Density-matrix bounds for the tetrazolide ion (CHN₄⁻) as the C–H bond stretches, (6e, 6o)

The model geometry is planar C2v, with these bond lengths in Å: C–N1, C–N4 1.33; N1–N2, N3–N4 1.33; N2–N3 1.30; C–H 1.08. Angle: N4–C–N1 112°. From there C–H is set to r = 0.9, 1.08, 1.3, 1.6, 1.8, 2.2 and 2.7 Å, the pieces moving rigidly. At each point H is the Coulomb Hamiltonian of 6 electrons in the 6 natural orbitals of a ¹A₁ CASSCF/6-31G solution, with 15 inner orbitals (8 a₁, 1 b₁, 6 b₂) kept full. This finite model is defined by its integrals in double precision, and its lower bounds say nothing about the continuum.

Orbitals at 1.08 Å (C2v labels; main atomic weights):
1 (a₁): σ(C–H); H 1s 44%, C 2p 39%
2 (a₂): π(N1–N2, N3–N4); N1/N4 2p 76%, N2/N3 2p 23%
3 (b₁): π(N2–N3); N2/N3 2p 92%
4 (a₂): π*(N–N); N2/N3 2p 76%, N1/N4 2p 23%
5 (b₁): π*(C–N); N1/N4 2p 50%, C 2p 41%
6 (a₁): σ*(C–H); H 1s 53%, C 2p 24%

E(r) is H's lowest singlet eigenvalue, in millihartree (mEh) from −256.037 hartree. The correlation energy will mean its depth below the restricted Hartree–Fock solution of H that is reached from Φ, the closed-shell determinant of these orbitals with most weight in that state. How do the lower bounds hold up along this path, and do MP2 or coupled cluster fall below them?

Energy bounds are rounded outwards (lower ones down, upper ones up), and MP2, CCSD and CCSD(T) energies towards E. The bounds' gaps, and the percentages that follow, come from the printed numbers.

⟨H⟩ is linear in the one- and two-electron density matrices (the moments), so its minimum under conditions that every state obeys is a lower bound, here certified in interval arithmetic. The minimizing moments are called the optimum. With annihilators a, occupations n = a†a and their total N, ⟨B†B⟩ ≥ 0 for any linear combination B of monomials aa (D), a†a† (Q) or a†a (G). For aaa (T1) or a†aa (T2), the three-electron terms cancel in ⟨B†B + BB†⟩ ≥ 0. The moments are spin-invariant, and obey the sum rules ⟨X(N − 6)⟩ = ⟨XS_z⟩ = 0 for X = 1 or a†a.

Full CI gives the trial state Ψ (¹A₁), which is numerically exact, so the gaps below are the lower bounds' own slack.
r | natural occupations | weight of Φ | correlation energy | E ≤
0.9 Å | 1.99 1.95 1.93 0.08 0.04 0.01 | 0.94 | 60.6 | −32.457
1.08 Å | 1.98 1.95 1.93 0.08 0.04 0.02 | 0.93 | 65.0 | −64.857
1.3 Å | 1.97 1.95 1.93 0.08 0.04 0.03 | 0.93 | 71.8 | −43.825
1.6 Å | 1.95 1.93 1.92 0.08 0.08 0.04 | 0.90 | 84.5 | 7.728
1.8 Å | 1.96 1.93 1.86 0.14 0.08 0.04 | 0.88 | 95.9 | 39.000
2.2 Å | 1.96 1.93 1.69 0.31 0.08 0.04 | 0.80 | 127 | 82.895
2.7 Å | 1.96 1.93 1.41 0.59 0.08 0.04 | 0.67 | 176 | 107.344

Lower bounds, with each gap as a share of the correlation energy:
r | DQ | DQG | DQG+T1 | DQG+T1+T2
0.9 Å | −102.6 (116%) | −37.45 (8.2%) | −32.786 (0.54%) | −32.483 (0.043%)
1.08 Å | −141.1 (117%) | −70.10 (8.1%) | −65.274 (0.64%) | −64.896 (0.060%)
1.3 Å | −129.0 (119%) | −49.48 (7.9%) | −44.389 (0.79%) | −43.882 (0.079%)
1.6 Å | −93.7 (120%) | 1.33 (7.6%) | 6.939 (0.93%) | 7.644 (0.099%)
1.8 Å | −72.0 (116%) | 32.23 (7.1%) | 38.051 (0.99%) | 38.901 (0.10%)
2.2 Å | −65.2 (117%) | 75.61 (5.7%) | 81.730 (0.92%) | 82.778 (0.092%)
2.7 Å | −66.8 (99%) | 99.90 (4.2%) | 106.228 (0.63%) | 107.233 (0.063%)
mean seconds | 0.04 | 0.08 | 0.1 | 0.4

Next is the DQG optimum, uncertified. An eigenvalue is the least value of a condition's mean square over B with coefficients of norm 1 (– if above −10⁻⁵).
r | DQG gap | largest difference from Ψ's occupations | T1 eigenvalue | T2 eigenvalue | gap closed by T1
0.9 Å | 4.993 | 0.015 | −0.0082 | −0.014 | 93%
1.08 Å | 5.243 | 0.015 | −0.0084 | −0.014 | 92%
1.3 Å | 5.655 | 0.015 | −0.014 | −0.023 | 90%
1.6 Å | 6.398 | 0.016 | −0.014 | −0.033 | 88%
1.8 Å | 6.77 | 0.017 | −0.014 | −0.034 | 86%
2.2 Å | 7.285 | 0.019 | −0.013 | −0.024 | 84%
2.7 Å | 7.444 | 0.021 | −0.015 | −0.026 | 85%

At 1.08 Å, Ψ has the leading weights |222000⟩ 0.934, |220200⟩ 0.028, |202020⟩ 0.012 (digits are occupations of that point's natural orbitals, in order). The DQG optimum violates T2, for example on orbitals 1 [σ(C–H)], 2 [π(N1–N2, N3–N4)] and 6 [σ*(C–H)]. For B = a†₂↑a₆↑a₁↑ (braces are anticommutators), {B†, B} = n₁↑(1−n₂↑)n₆↑ + (1−n₁↑)n₂↑(1−n₆↑) = n₂↑ − n₁↑n₂↑ + n₁↑n₆↑ − n₂↑n₆↑ has the rounded mean 0.000 in Ψ, but −0.003 in that optimum. Alone, this inequality gives E ≥ −69.56, closing 10% of the gap.

That optimum also violates T1, for example on orbitals 1 [σ(C–H)], 5 [π*(C–N)] and 6 [σ*(C–H)]. For B = a₆↑a₅↑a₁↓, {B†, B} = n₁↓n₅↑n₆↑ + (1−n₁↓)(1−n₅↑)(1−n₆↑) = 1 − n₁↓ − n₅↑ − n₆↑ + n₁↓n₅↑ + n₁↓n₆↑ + n₅↑n₆↑ has the rounded mean 0.000 in Ψ, but −0.003 in that optimum. Alone, this inequality gives E ≥ −69.62, closing 9.2% of the gap.

At 2.7 Å, where the DQG gap is largest in mEh, Ψ has the leading weights |222000⟩ 0.666, |220200⟩ 0.276, |202020⟩ 0.021. The DQG optimum violates T1, for example on orbitals 3 [σ(C–H)], 4 [σ*(C–H)] and 6 [π*(C–N)]. For B = a₆↑a₄↑a₃↓, {B†, B} = n₃↓n₄↑n₆↑ + (1−n₃↓)(1−n₄↑)(1−n₆↑) = 1 − n₃↓ − n₄↑ − n₆↑ + n₃↓n₄↑ + n₃↓n₆↑ + n₄↑n₆↑ has the rounded mean 0.000 in Ψ, but −0.006 in that optimum. Alone, this inequality gives E ≥ 100.35, closing 6.0% of the gap.

That optimum also violates T2, for example on orbitals 2 [π(N2–N3)], 3 [σ(C–H)], 4 [σ*(C–H)] and 6 [π*(C–N)]. Take B₁ = a†₃↓a₄↓a₂↑ and B₂ = a†₃↓a₆↓a₃↑.
rounded mean of | Ψ | DQG
{B₁†, B₁} = n₂↑(1−n₃↓)n₄↓ + (1−n₂↑)n₃↓(1−n₄↓) = n₃↓ − n₂↑n₃↓ + n₂↑n₄↓ − n₃↓n₄↓ | 0.307 | 0.284
{B₂†, B₂} = n₃↑(1−n₃↓)n₆↓ + (1−n₃↑)n₃↓(1−n₆↓) | 0.001 | −0.001
{B₁†, B₂} = [(1−n₃↓) + n₃↓]a†₂↑a†₄↓a₆↓a₃↑ = a†₂↑a†₄↓a₆↓a₃↑ | −0.009 | −0.036
The last column's −0.001 for B₂ is already impossible, and the cross term makes it worse. For B = B₁ + 5B₂, ⟨B†B + BB†⟩ = 0.284 − 25×0.001 − 10×0.036 = −0.101, against 0.242 in Ψ. Alone, this 2×2 block gives E ≥ 100.09, closing 2.6% of the gap.

MP2, CCSD (iterated from the CISD amplitudes) and CCSD(T) are floating-point values for the same H, on the restricted Hartree–Fock solution that Φ relaxes to. A ? means that the printed bounds do not decide. Unmarked values lie above E.
r | HOMO–LUMO gap (hartree) | MP2 | CCSD | CCSD(T)
0.9 Å | 0.64 | −10.7 | −32.371 | −32.430
1.08 Å | 0.64 | −41.3 | −64.743 | −64.819
1.3 Å | 0.64 | −17.0 | −43.678 | −43.775
1.6 Å | 0.61 | 41.5 | 7.908 | 7.785
1.8 Å | 0.53 | 79.3 | 39.185 | 39.050
2.2 Å | 0.42 | 140.9 | 83.051 | 82.905
2.7 Å | 0.31 | 188.5 | 107.452 | 107.304 ?
None of the values shown falls below a lower bound.

One point's lower bound and another's upper bound enclose E(2.7 Å) − E(1.08 Å), which the trial energies put at 172.201.
conditions | at least | at most | width over that
DQG | 99.90 − (−64.857) = 164.757 | 107.344 − (−70.10) = 177.444 | 7.4%
DQG+T1 | 106.228 − (−64.857) = 171.085 | 107.344 − (−65.274) = 172.618 | 0.89%
DQG+T1+T2 | 107.233 − (−64.857) = 172.09 | 107.344 − (−64.896) = 172.24 | 0.087%
DQG proves that 1.08 Å is the lowest of these points in this orbital space, whereas DQ cannot rule out 0.9 Å, 1.3 Å, 1.6 Å, 1.8 Å, 2.2 Å or 2.7 Å.